Delsarte–Yudin bounds for 42 particles on a circle with the Hertzian repulsion max(0, 1 − r/1.1)^(5/2)

N = 42 classical particles lie on the unit circle in ℝ², and r is the chord between two. The energy E sums max(0, 1 − r/1.1)^(5/2) over all 861 pairs, and E₀ is its minimum. Particles may coincide.

Bounds are rounded outwards (lower ones down, upper ones up). Gaps and the slack on the trial come from the printed bounds, and shares of the slack are rounded so that they add up.

Write max(0, 1 − r/1.1)^(5/2) as f(t), with t = x·y = 1 − r²/2. For a pair at the angle θ put P_k(t) = cos kθ. By the addition theorem, each structure factor S_k = 1 + (1/21) Σ_pairs P_k(t) is a sum of squares. For h = Σ c_k P_k,
E = 882 c₀ − 21 h(1) + Σ_pairs (f − h) + 21 Σ_(k≥1) c_k S_k,
so E₀ ≥ 882 c₀ − 21 h(1) if h ≤ f and c₁, c₂, … ≥ 0. Numerically f = 0.101 + 0.192 P₁ + 0.165 P₂ + 0.128 P₃ + 0.0912 P₄ + 0.0610 P₅ + 0.0404 P₆ + 0.0284 P₇ + 0.0218 P₈ + … No coefficient with 1 ≤ k ≤ 20 is below −10⁻⁵.

Linear programs find h, and interval arithmetic proves h ≤ f. The dual optimum (uncertified) gives a particle w partners at each contact point t, and its first negative S_k shows the least degree worth trying next. Up to degree 1 nothing beats h = 0 noticeably.
degree | t (w) with w ≥ 0.01 | f(t) | lower bound | next S_k ≤ −0.002 (k ≤ 42) | seconds
2 | −1 (13.9), 0.475 (27.1) | 0, 0.001 | 0.6 | S₃ = −40 | 0.07
3 | −0.711 (20.8), 0.685 (20.2) | 0, 0.041 | 17.3 | S₄ = −40 | 0.2
4 | −1 (8.4), −0.316 (16.7), 0.79 (16) | 0, 0, 0.108 | 36.3 | S₅ = −40 | 0.1
5 | −0.867 (13.9), −0.009 (13.9), 0.849 (13.2) | 0, 0, 0.177 | 49.2 | S₆ = −40 | 0.09
7 | −0.924 (10.5), −0.387 (10.4), 0.373 (10.4), 0.91 (9.7) | 0, 0, 0, 0.296 | 60.58 | S₈ = −40 | 0.2
9 | −0.951 (8.4), −0.59 (8.4), −0.006 (8.3), 0.578 (8.3), 0.94 (7.6) | 0, 0, 0, 0.011, 0.388 | 63.97 | S₁₀ = −39 | 0.2
12 | −1 (3.2), …, −0.125 (6.4), 0.347 (6.4), 0.739 (6.3), 0.961 (5.7) | 0, …, 0, 0, 0.069, 0.481 | 67.22 | S₁₃ = −39 | 0.2
42 | −1 (0.93), …, 0.833 (1.9), 0.903 (1.9), 0.956 (2), 0.989 (2) | 0, …, 0.155, 0.278, 0.456, 0.696 | 69.56923 | – | 0.4

The best of 300 descents has, numerically, the same distances around every particle, with t from −1 to 0.989. Its S_k start 0, 0, 0, 0, 0, 0, 0, 0. Its verified energy gives 69.56923 ≤ E₀ ≤ 69.57197. Random positions average 87.25, so the correlation energy (the amount that the upper bound saves) is 17.68. Relative to the correlation energy, the gap is 390% at degree 2, 296% at 3, 188% at 4, 115% at 5, 51% at 7, 32% at 9, 13% at 12 and 0.015% at 42.

A short certificate is exactly
h = 0.08881 + 0.1708 P₁ + 0.1459 P₂ + 0.1107 P₃ + 0.0747 P₄ + 0.0452 P₅ + 0.0254 P₆ + 0.014 P₇ + 0.0077 P₈ + 0.0036 P₉,
with h ≤ f proved on 34 subintervals. It has h(1) = 0.68681 against f(1) = 1, so E₀ ≥ 63.90. Its slack on the trial is 5.67. From unrounded values, the S_k supply under 0.1% of that. The table shares out the rest, assigning the trial's pairs to the nearest local minimum of f − h.
t | P₁, P₂, P₃, P₄, P₅, P₆, P₇, P₈, P₉ | f | h | pairs | share of slack
−0.951 | −0.951, 0.809, −0.587, 0.308, 0.001, −0.31, 0.589, −0.81, 0.952 | 0 | −5×10⁻⁶ | 189 | 3.4%
−0.585 | −0.585, −0.316, 0.954, −0.801, −0.017, 0.821, −0.943, 0.283, 0.613 | 0 | −0.00009 | 168 | 3.5%
−0.005 | −0.005, −1, 0.015, 1, −0.025, −1, 0.035, 0.999, −0.045 | 0 | −0.00009 | 168 | 6.0%
0.578 | 0.578, −0.332, −0.962, −0.78, 0.06, 0.849, 0.922, 0.216, −0.672 | 0.01103 | 0.01086 | 168 | 13.1%
0.94 | 0.94, 0.767, 0.502, 0.177, −0.169, −0.495, −0.762, −0.937, −1 | 0.38847 | 0.38843 | 168 | 74.0%

The same h gives E₀ ≥ 0.044405N² − 0.343405N for every N.
N | lower | upper
40 | 57.31 | 62.26
41 | 60.56 | 65.87
42 | 63.90 | 69.57197
43 | 67.33 | 73.38
44 | 70.85 | 77.29